A moment hierarchy for spins 1/2 on a heptagonal prism with all its sides capped

All 21 sites have spin s = 1/2. H = Σ J Sᵢ·Sⱼ over 49 bonds:
J = 1 on the path 1–2–…–7, the path 8–9–…–14, 1–7, 1–8, 1–15, 1–21, 2–9, 2–15, 2–16, 3–10, 3–16, 3–17, 4–11, 4–17, 4–18, 5–12, 5–18, 5–19, 6–13, 6–19, 6–20, 7–14, 7–20, 7–21, 8–14, 8–15, 8–21, 9–15, 9–16, 10–16, 10–17, 11–17, 11–18, 12–18, 12–19, 13–19, 13–20, 14–20, 14–21
It has 2,097,152 states and 28 site symmetries. Enclose its ground-state energy E₀.

Bounds are rounded outwards (lower ones down, upper ones up). Gaps and percentages come from the printed bounds.

Luttinger–Tisza. As a matrix, J + diag(μ) ⪰ 0 for μ = 2.81 on {1…14} and 1.38 on {15…21}. Then H + ½Σ μSᵢ² is a sum of squares, and E₀ ≥ −½Σ μ s(s+1) = −½(14×2.81×0.75 + 7×1.38×0.75) ≥ −18.375. With s² instead, unentangled states have ⟨H⟩ ≥ −6.125.

Or split H into solvable pieces and their symmetry images, and add up the minima. S(A) sums the spins on the sites A:
  (1/6) S₁·S(2,7,8) ≥ −(1/6)×(1/2)×(3/2 + 1) = −5/24 [14 images]
  (1/3) S(1,2,15)² ≥ (1/3)×(1/2)×(3/2) = 1/4 [14 images]
  (1/6) S(1,8,15)² ≥ (1/6)×(1/2)×(3/2) = 1/8 [14 images]
Pairs in several pieces get their full J: 2/3 + 2×1/6 = 1 on 1–2; 2×1/3 + 2×1/6 = 1 on 1–8; 2/3 + 1/3 = 1 on 1–15 (and pairs equivalent by symmetry). Subtract the squares' s(s+1) terms, 21×(3/4) = 63/4. So E₀ ≥ −14×5/24 + 14×1/4 + 14×1/8 − 63/4 = −161/12. Luttinger–Tisza's optimum would make (1/3) S(1,2,15)² ≈ 0.07, below its minimum.

Singlets on 1–21, 2–16, 3–17, 4–18, 5–19, 6–20, 7–14, 8–9, 10–11, 12–13 give E₀ ≤ −10×0.75 = −7.5.

Matrix-product states of spin 1/2 keeping 10, 30, 100 and 300 multiplets (6 s) certify E₀ ≤ −10.077, −10.188, −10.204 and −10.204. From below, minimize ⟨H⟩ over moments that obey ⟨O†O⟩ ≥ 0 for O in a growing span of operators, and two commutator conditions that any ground state meets. Quadratics are Sᵢ·Sⱼ, Sᵢ×Sⱼ and the symmetric traceless tensors SᵢᵃSⱼᵇ. Gaps are relative to the best trial energy, −10.204:
  the identity and the 21 spins, which is Luttinger–Tisza with the best μ (14 moments, <0.1 s): E₀ ≥ −18.330, gap 80%
  + quadratics on the 49 bonds (147 moments, 0.3 s): E₀ ≥ −11.457, gap 12%
  + quadratics on 112 pairs within distance 2 (515 moments, 1 s): E₀ ≥ −11.113, gap 8.9%
  + quadratics on all 210 pairs (734 moments, 4 s): E₀ ≥ −10.971, gap 7.5%
  + ⟨[H, Sᵢ·Sⱼ×Sₖ]⟩ = 0 (734 moments, 2 s): E₀ ≥ −10.937, gap 7.2%
  + ⟨[O†, [H, O]]⟩ ≥ 0 (734 moments, 12 s): E₀ ≥ −10.878, gap 6.6%
  + Sᵢ(Sⱼ·Sₖ) and Sᵢ·Sⱼ×Sₖ on connected sites (3505 moments, 45 s): E₀ ≥ −10.519, gap 3.1%
So −0.5010 ≤ E₀/21 ≤ −0.4859. Entanglement gains at least −6.125 + 10.204 = 4.079, and the enclosure's width, 0.315, is 7.7% of that.

The quadratics gain 7.359 in reaching −10.971. That bound falls to −11.192 (3% of the gain lost) without Sᵢ·Sⱼ, falls to −11.181 (3% of the gain lost) without Sᵢ×Sⱼ and falls to −10.989 (under 1% of the gain lost) without the tensors.

Uncertified mean ⟨Sᵢ·Sⱼ⟩ in the last relaxation (trial state in brackets), for 140 of the 210 pairs:
  distance 1: −0.210 (−0.218) on 14 pairs like 1–2, −0.229 (−0.255) on 7 pairs like 1–8, −0.213 (−0.192) on 28 pairs like 1–15
  distance 2: 0.084 (0.085) on 14 pairs like 1–3, 0.177 (0.176) on 14 pairs like 1–9, −0.029 (−0.034) on 28 pairs like 1–16, 0.138 (0.140) on 7 pairs like 15–16
  distance 3: −0.032 (−0.022) on 14 pairs like 1–4
  distance 4: 0.025 (0.025) on 14 pairs like 1–11
The pieces' gap of 31% arises as the trial state's unrounded correlations give (1/6) S₁·S(2,7,8) ≈ −0.12 against −5/24, (1/3) S(1,2,15)² ≈ 0.35 against 0.25 and (1/6) S(1,8,15)² ≈ 0.16 against 0.125.

With ⟨H⟩ at most the trial energy, quadratics and commutators certify that in any ground state ⟨Sᵢ·Sⱼ⟩, averaged over the 28 pairs like 1–15, is in [−0.277, −0.107], out of [−0.75, 0.25]. Likewise S(S+1) ≤ 6.6, so the total spin is at most 3/2.